The equation of state of the infinite-U Hubbard model on the square lattice

Spin-½ electrons move on an infinite two-dimensional lattice, and the operators c are projected so that no site is doubly occupied. The bond vectors, in the lattice basis, are (1,0), (0,1). Each site has four bonds.

  H = −Σ_bonds t T_ij,

with T_ij = Σ_σ (c†_iσ c_jσ + h.c.) and n_i = n_i↑ + n_i↓. Here t = 1. Let e(n) be the ground-state energy per site at n electrons per site. What do bounds on it prove about the chemical potential, the charge gap at n = 1/2 and phase separation?

Bounds are rounded outwards (lower ones down, upper ones up), the lines' intercepts down and trial values Φ up; a tiny safety margin can shift even round values. Percentages come from the printed numbers.

Lower bounds come from Anderson's argument. In a symmetry-averaged state equivalent terms have equal means, so one cell of H − μ Σ n_i has the same mean as any cluster operator h with the same total coefficient for each type of term. That mean is at least the lowest level of h over all particle numbers. The coefficients are optimized on the sites 01 10 11 12 21, and then on 01 02 10 11 12 13 20 21 22 31, there with T_ij and S_i·S_j allowed on further pairs (S_i the spin at i), in 12 s a point. Sites are named by position, so 10 is the site at (1,0). Upper bounds are from mean-field states or strips in matrix-product states of bond dimension up to 64. The gap between the two is given relative to the energy that the upper bound gains over uncorrelated sites, filled at random. These have energy 0.

At n = 1/2, with sites numbered from 1 as listed, the coefficients on five sites, at μ = 0.53, round to
  h = −2(T_13 + T_23 + T_34 + T_35)/4 − 0.43(n_1 + n_2 + n_4 + n_5)/4 − 0.1 n_3.
With 0, 1, 2, … electrons the lowest levels are about 0.00, −1.10, −1.436, −1.437, −1.426, −0.53. The proved minimum gives e ≥ −1.4368 + 0.53 × 0.5 ≥ −1.172.

The table's other lower bounds, including all those on 10 sites, come from separate certificates that are not shown. Unless stated otherwise, what follows uses the better lower bound in each row. Each certificate holds at every density, as a line of slope μ below e(n).
n | lower bound, 5 sites | lower bound, 10 sites | upper bound | gap | the better bound's line
1/5 | −0.801 | −0.716 | −0.573 | 25% | −0.172 − 2.724n
1/4 | −0.916 | −0.815 | −0.656 | 24% | −0.391 − 1.696n
1/3 | −1.085 | −0.934 | −0.764 | 22% | −0.548 − 1.16n
1/2 | −1.172 | −1.033 | −0.828 | 25% | −1.072 + 0.078n
2/3 | −1.018 | −0.909 | −0.750 | 21% | −1.815 + 1.359n
3/4 | −0.892 | −0.771 | −0.656 | 18% | −2.281 + 2.013n
4/5 | −0.801 | −0.663 | −0.573 | 16% | −2.547 + 2.354n
Exactly, e(0) = 0.

Since e is convex, its slopes on either side of n lie between those of any chords to a lower and a higher density. The best chords give:
  n = 1/5: μ ≥ (−0.716 − 0)/0.2 ≥ −3.58 and μ ≤ (−0.828 + 0.716)/0.3 ≤ −0.37
  n = 1/4: μ ≥ (−0.815 − 0)/0.25 ≥ −3.26 and μ ≤ (−0.828 + 0.815)/0.25 ≤ −0.05
  n = 1/3: μ ≥ (−0.934 + 0.573)/(2/15) ≥ −2.71 and μ ≤ (−0.750 + 0.934)/(1/3) ≤ 0.56
  n = 1/2: μ ≥ (−1.033 + 0.656)/0.25 ≥ −1.51 and μ ≤ (−0.656 + 1.033)/0.25 ≤ 1.51
  n = 2/3: μ ≥ (−0.909 + 0.764)/(1/3) ≥ −0.44 and μ ≤ (−0.573 + 0.909)/(2/15) ≤ 2.52
  n = 3/4: μ ≥ (−0.771 + 0.828)/0.25 ≥ 0.22 and μ ≤ (−0.573 + 0.771)/0.05 ≤ 3.96
  n = 4/5: μ ≥ (−0.663 + 0.750)/(2/15) ≥ 0.65
The charge gap at n = 1/2, the jump of the slope, is at most 1.51 + 1.51 = 3.02. Chords cannot show that it is positive.

If two densities coexist, e is linear between them. That rules out these pairs, and any that enclose them:
  0 and 1/3: mixed with weights 2/5 and 3/5, they have energy at least −0.561, but e(1/5) ≤ −0.573;
  1/4 and 3/4: mixed with weights 1/2 and 1/2, they have energy at least −0.793, but e(1/2) ≤ −0.828;
  1/3 and 4/5: mixed with weights 2/7 and 5/7, they have energy at least −0.741, but e(2/3) ≤ −0.750.

At a given μ the density minimizes e − μn. A line a + sn and a trial value Φ of e − μn then require a + (s − μ)n ≤ Φ.
  At μ = −1.5 the state with n = 1/4 reaches −0.281, so n ≥ (−0.281 + 0.172)/(−2.724 + 1.5) ≥ 0.08 and n ≤ (−0.281 + 1.072)/(0.078 + 1.5) ≤ 0.51.
  At μ = −0.5 the state with n = 1/3 reaches −0.597, so n ≥ (−0.597 + 0.172)/(−2.724 + 0.5) ≥ 0.19 and n ≤ (−0.597 + 1.815)/(1.359 + 0.5) ≤ 0.66.
  At μ = 0.5 the state with n = 2/3 reaches −1.083, so n ≥ (−1.083 + 0.548)/(−1.16 − 0.5) ≥ 0.32 and n ≤ (−1.083 + 2.547)/(2.354 − 0.5) ≤ 0.79.
  At μ = 1.5 the state with n = 3/4 reaches −1.781, so n ≥ (−1.781 + 1.072)/(0.078 − 1.5) ≥ 0.49 and n ≤ (−1.781 + 2.547)/(2.354 − 1.5) ≤ 0.90.